Anticommuting sets for a compass model on a trigonal bipyramid

Each site has a spin ½ with Pauli matrices X, Y, Z, and a string is a product of these. Enclose the lowest eigenvalue E₀ of
  (a) H = Y₁Y₂ + X₁X₃ − Z₁Z₄ − Z₁Z₅ + Z₂Z₃ − X₂X₄ − Y₂Y₅ − Y₃Y₄ − X₃X₅
  (b) H = −Y₁Y₂ − X₁X₃ − X₁X₄ − Z₁Z₅ − X₂X₃ − Z₂Z₄ − X₂X₅ − Z₃Z₄ − Y₃Y₅

Bounds are rounded outwards (lower ones down, upper ones up). Percentages come from the rounded numbers as printed.

(a) Giving each term its own lowest eigenvalue, E₀ ≥ −9. These terms anticommute:
  Y₁Y₂ with X₁X₃, Z₁Z₄, Z₁Z₅, Z₂Z₃, X₂X₄
  X₁X₃ with Z₁Z₄, Z₁Z₅, Z₂Z₃, Y₃Y₄
  Z₁Z₄ with X₂X₄, Y₃Y₄
  Z₁Z₅ with Y₂Y₅, X₃X₅
  Z₂Z₃ with X₂X₄, Y₂Y₅, Y₃Y₄, X₃X₅
  X₂X₄ with Y₂Y₅, Y₃Y₄
  Y₂Y₅ with X₃X₅
  Y₃Y₄ with X₃X₅
A sum Σ aP of mutually anticommuting strings squares to Σ a², so it is at least −√(Σ a²). Splitting the terms into such groups,
  Y₁Y₂ + X₁X₃ + Z₂Z₃ ≥ −√(1 + 1 + 1) = −√3
  −X₂X₄ − Z₁Z₄ − Y₃Y₄ ≥ −√(1 + 1 + 1) = −√3
  −X₃X₅ − Z₁Z₅ − Y₂Y₅ ≥ −√(1 + 1 + 1) = −√3
and E₀ ≥ −3√3 ≥ −5.1962.

For an upper bound, take these blocks side by side (unnormalized, with Z = 1 on ↑):
  5|↑↑⟩ + (2 + 2i)|↑↓⟩ + (−1 − i)|↓↑⟩ − 2i|↓↓⟩ on sites 1 and 5, with ⟨X₁⟩ = ⟨Y₁⟩ = −6/13, ⟨Z₁⟩ = 9/13, ⟨X₅⟩ = ⟨Y₅⟩ = 8/13, ⟨Z₁Z₅⟩ = 19/39
  −3i|↑↑↑⟩ + (1 − i)|↑↑↓⟩ − 5i|↑↓↑⟩ + (1 + i)|↑↓↓⟩ + 5|↓↑↑⟩ + (1 − i)|↓↑↓⟩ + 3|↓↓↑⟩ + (−1 − i)|↓↓↓⟩ on sites 2, 3 and 4, with ⟨Y₂⟩ = ⟨X₃⟩ = ⟨Z₄⟩ = 15/19, ⟨X₂X₄⟩ = ⟨Y₃Y₄⟩ = 8/19, ⟨Z₂Z₃⟩ = −8/19
A term's mean is the product of its parts' means in the blocks. This gives ⟨H⟩ = (−6/13)·(15/19) + (−6/13)·(15/19) − (9/13)·(15/19) − 19/39 − 8/19 − 8/19 − (15/19)·(8/13) − 8/19 − (15/19)·(8/13) = −2962/741 ≤ −3.9973.

Hence −5.1962 ≤ E₀ ≤ −3.9973, a gap of 30% of the trial energy's depth below the spectrum's mean (at 0). Numerically (uncertified) E₀ ≈ −4.3261, so the lower bound has 73% of the slack.

(b) Term by term, E₀ ≥ −9. These terms anticommute:
  Y₁Y₂ with X₁X₃, X₁X₄, Z₁Z₅, X₂X₃, Z₂Z₄, X₂X₅
  X₁X₃ with Z₁Z₅, Z₃Z₄, Y₃Y₅
  X₁X₄ with Z₁Z₅, Z₂Z₄, Z₃Z₄
  Z₁Z₅ with X₂X₅, Y₃Y₅
  X₂X₃ with Z₂Z₄, Z₃Z₄, Y₃Y₅
  Z₂Z₄ with X₂X₅
  X₂X₅ with Y₃Y₅
  Z₃Z₄ with Y₃Y₅
Grouping the terms,
  −Y₁Y₂ − X₁X₃ − Z₁Z₅ ≥ −√(1 + 1 + 1) = −√3
  −X₂X₃ − Z₃Z₄ − Y₃Y₅ ≥ −√(1 + 1 + 1) = −√3
  −Z₂Z₄ − X₂X₅ ≥ −√(1 + 1) = −√2
  −X₁X₄ ≥ −1
and E₀ ≥ −1 − √2 − 2√3 ≥ −5.8784.

Putting a = ⟨P⟩ gives Σ⟨P⟩² ≤ 1 on any such set. These inequalities can be added with weights, even where the sets overlap. The weighted sets
  2 × {Y₁Y₂, X₂X₃, Z₂Z₄}
  2 × {Y₁Y₂, X₁X₄, Z₂Z₄}
  1 × {Y₁Y₂, X₁X₄, Z₁Z₅}
  1 × {Y₁Y₂, Z₁Z₅, X₂X₅}
  3 × {X₁X₃, Z₃Z₄, Y₃Y₅}
  1 × {X₂X₃, Z₃Z₄, Y₃Y₅}
  2 × {Z₁Z₅, X₂X₅, Y₃Y₅}
add up to 6⟨Y₁Y₂⟩² + 3⟨X₁X₃⟩² + 3⟨X₁X₄⟩² + 4⟨Z₁Z₅⟩² + 3⟨X₂X₃⟩² + 4⟨Z₂Z₄⟩² + 3⟨X₂X₅⟩² + 4⟨Z₃Z₄⟩² + 6⟨Y₃Y₅⟩² ≤ 12. By Cauchy–Schwarz, with each squared coupling divided by its coefficient in that sum,
  ⟨H⟩² ≤ 12·(1/6 + 1/3 + 1/3 + 1/4 + 1/3 + 1/4 + 1/3 + 1/4 + 1/6) = 29,
so E₀ ≥ −√29 ≥ −5.3852.

For an upper bound, start from the uniform mixture with X₁X₃ = X₂X₃ = X₁X₄ = X₂X₅ = 1. With c = cos θ and s = sin θ, U = exp(iθG/2) has U†PU = cP + i·sPG if P anticommutes with G. Apply U in turn for
  G = X₁Z₃Y₅, c₁ = 24/25, s₁ = −7/25
  G = X₁Z₂Y₄, c₂ = 24/25, s₂ = 7/25
  G = X₁Y₃Z₄, c₃ = 24/25, s₃ = 7/25
  G = Y₁X₃Z₅, c₄ = 24/25, s₄ = 7/25
Only products of the fixed strings have nonzero means in the starting state, so ⟨Y₁Y₂⟩ = 0, ⟨X₁X₃⟩ = c₁c₃c₄ = 13824/15625, ⟨X₁X₄⟩ = c₂c₃c₄ = 13824/15625, ⟨Z₁Z₅⟩ = c₁c₃s₄ = 4032/15625, ⟨X₂X₃⟩ = c₁c₂c₃ = 13824/15625, ⟨Z₂Z₄⟩ = s₂ = 7/25, ⟨X₂X₅⟩ = c₁c₂c₄ = 13824/15625, ⟨Z₃Z₄⟩ = c₁s₃c₄ = 4032/15625, ⟨Y₃Y₅⟩ = −s₁ = 7/25. This gives ⟨H⟩ = −13824/15625 − 13824/15625 − 4032/15625 − 13824/15625 − 7/25 − 13824/15625 − 4032/15625 − 7/25 ≤ −4.6150.

Hence −5.3852 ≤ E₀ ≤ −4.6150, a gap of 17% of the trial energy's depth below the spectrum's mean (at 0). Numerically E₀ ≈ −4.9048, so the lower bound has 62% of the slack.